The saturation field of the two-orbital Kanamori model on the face-centred cubic lattice

Spin-½ electrons move on an infinite three-dimensional lattice. Each site i also has a second orbital, labelled i′. The bond vectors, in the lattice basis, are (1,0,0), (0,1,0), (0,0,1), (1,0,−1), (1,−1,0), (0,1,−1). Each site has twelve bonds.

  H = Σ_bonds [−t T_ij − t′ T_i′j′] + Σ_sites [U d_i + U₂ d_i′ + ε′ n_i′ + U′ n_i n_i′ − J_H(2 S_i·S_i′ + (1/2) n_i n_i′ − P_ii′)],

with T_ij = Σ_σ (c†_iσ c_jσ + h.c.), n_i = n_i↑ + n_i↓, d_i = n_i↑ n_i↓, S_i the spin at i and P_ij = c†_i↑ c†_i↓ c_j↓ c_j↑ + h.c. Here t = 1, t′ = 0.5, U = 8, U₂ = 8, ε′ = 2, U′ = 4 and J_H = 2. There are n = 2 electrons per site. A field adds −ω times the total Sᶻ. What is the least ω = ω_c at which the state with all spins up is a ground state?

Bounds are rounded outwards (lower ones down, upper ones up), and Lanczos's values of Δ up. Percentages come from the printed bounds.

A lower bound on ω_c. The polarized state cannot hop, and is an eigenstate of H with energy 4 per site. If one flipped spin changes H by Δ, a dilute gas of them wins for ω < −Δ. Apply 2 S⁻_i + S⁻_i′, summed over the cells R with phase exp(ik·R) at k = (0, π, π). Lanczos's recursion from this state has the diagonal elements 0.4, 9382/895, ≈10.150, ≈9.3077, ≈10.498 and squared couplings 28.64, ≈69.534, ≈62.323, ≈69.606. Numbers marked ≈ are rounded from exact fractions, which the later steps use. Two vectors give Δ ≤ −1.9108, and further ones −3.0596, −3.8263 and −4.4372.
A larger basis has every configuration, up to translation, that H reaches in a few steps from a flip within one site. With 52 of them, the lowest Δ is about 0.000 at k = (0, 0, 0), −0.790 at (0, 0, π/2), −1.631 at (0, 0, π), −1.697 at (0, π/2, −π/2), −1.113 at (0, π/2, π/2), −2.362 at (0, π, π) and −1.207 at (2π/3, 2π/3, 2π/3). At k = (0, π, π) the proved bounds are:
steps | configurations | ω_c is at least
1 | 52 | 2.3616
2 | 220 | 3.6701
3 | 588 | 4.4254
Lanczos's last value gives the better bound ω_c ≥ 4.4372.
The flip can also fall apart. A hole at k = (0, π, π) changes H by at most −6.0000, and a distant down electron at k = (0, 0, 0) by at most 0.0000, so ω_c ≥ 6, which is better.

An upper bound. Spread the terms of one cell of H − ωSᶻ − μ Σ (n_i + n_i′) over equivalent places in a cluster operator h. The whole is then a positive sum of symmetric copies of h, so if all spins up is lowest in each, it is an exact ground state. The table has the least ω for which this was proved, with each type of term's total shared equally and with the shares optimized. Sites are named by position, so 100 is the site at (1,0,0).
row | sites | bonds | equal weights | optimized | excess over 6 | seconds
(a) | 000 001 | 1 | 18.483 | 18.483 | 208% | <0.1
(b) | 000 001 010 | 3 | 11.490 | 11.490 | 92% | 0.3
(c) | 000 001 010 100 | 6 | 8.944 | 8.944 | 49% | 8

Row (a), with sites numbered from 1 as listed, has bonds 12. At ω = 18.49 and μ = 5, take
  h = −6 T_12 − 3 T_1′2′ + 2(P_11′ + P_22′)/2 − 4(S_1·S_1′ + S_2·S_2′)/2 + 8(d_1 + d_2)/2 + 8(d_1′ + d_2′)/2 + 3(n_1 n_1′ + n_2 n_2′)/2 − 3(n_1′ + n_2′)/2 − 5(n_1 + n_2)/2 − 18.49(Sᶻ_1 + Sᶻ_2)/2 − 18.49(Sᶻ_1′ + Sᶻ_2′)/2.
All spins up has −24.49. With Sᶻ lower by ½, 1, 3/2, … the lowest levels exceed that by about 0.12, 0.004, 1.62, 4.85, 10.86, 18.49, 27.86, 36.98. So ω_c ≤ 18.49. The table's 18.483 has a separate certificate, not shown, with less rounded coefficients.

Row (b) has bonds 12 13 23. At ω = 11.49 and μ = 5.738, take
  h = −6(T_12 + T_13 + T_23)/3 − 3(T_1′2′ + T_1′3′ + T_2′3′)/3 + 2(P_11′ + P_22′ + P_33′)/3 − 4(S_1·S_1′ + S_2·S_2′ + S_3·S_3′)/3 + 8(d_1 + d_2 + d_3)/3 + 8(d_1′ + d_2′ + d_3′)/3 + 3(n_1 n_1′ + n_2 n_2′ + n_3 n_3′)/3 − 3.738(n_1′ + n_2′ + n_3′)/3 − 5.738(n_1 + n_2 + n_3)/3 − 11.49(Sᶻ_1 + Sᶻ_2 + Sᶻ_3)/3 − 11.49(Sᶻ_1′ + Sᶻ_2′ + Sᶻ_3′)/3.
All spins up has −18.966. The levels exceed that by about 0.002, 0.0002, 0.35, 1.82, 2.47, 3.30, 6.30, 9.48, 11.84, 15.32, 19.15, 22.98. So ω_c ≤ 11.49.

Row (c) has bonds 12 13 14 23 24 34. At ω = 8.95 and μ = 4.471, take
  h = −6(T_12 + T_13 + T_14 + T_23 + T_24 + T_34)/6 − 3(T_1′2′ + T_1′3′ + T_1′4′ + T_2′3′ + T_2′4′ + T_3′4′)/6 + 2(P_11′ + P_22′ + P_33′ + P_44′)/4 − 4(S_1·S_1′ + S_2·S_2′ + S_3·S_3′ + S_4·S_4′)/4 + 8(d_1 + d_2 + d_3 + d_4)/4 + 8(d_1′ + d_2′ + d_3′ + d_4′)/4 + 3(n_1 n_1′ + n_2 n_2′ + n_3 n_3′ + n_4 n_4′)/4 − 2.471(n_1′ + n_2′ + n_3′ + n_4′)/4 − 4.471(n_1 + n_2 + n_3 + n_4)/4 − 8.95(Sᶻ_1 + Sᶻ_2 + Sᶻ_3 + Sᶻ_4)/4 − 8.95(Sᶻ_1′ + Sᶻ_2′ + Sᶻ_3′ + Sᶻ_4′)/4.
All spins up has −13.892. The levels exceed that by about 0.001, 0.002, 0.24, 0.56, 1.40, 1.86, 2.30, 2.86, 4.54, 6.33, 8.11, 9.51, 11.42, 13.43, 15.66, 17.90. So ω_c ≤ 8.95. The table's 8.944 has a separate certificate.

Result: 6 ≤ ω_c ≤ 8.944. So no larger complex can lie more than 2.944 per flip below the best of the trial states. The upper bound comes from the separate certificate for row (c).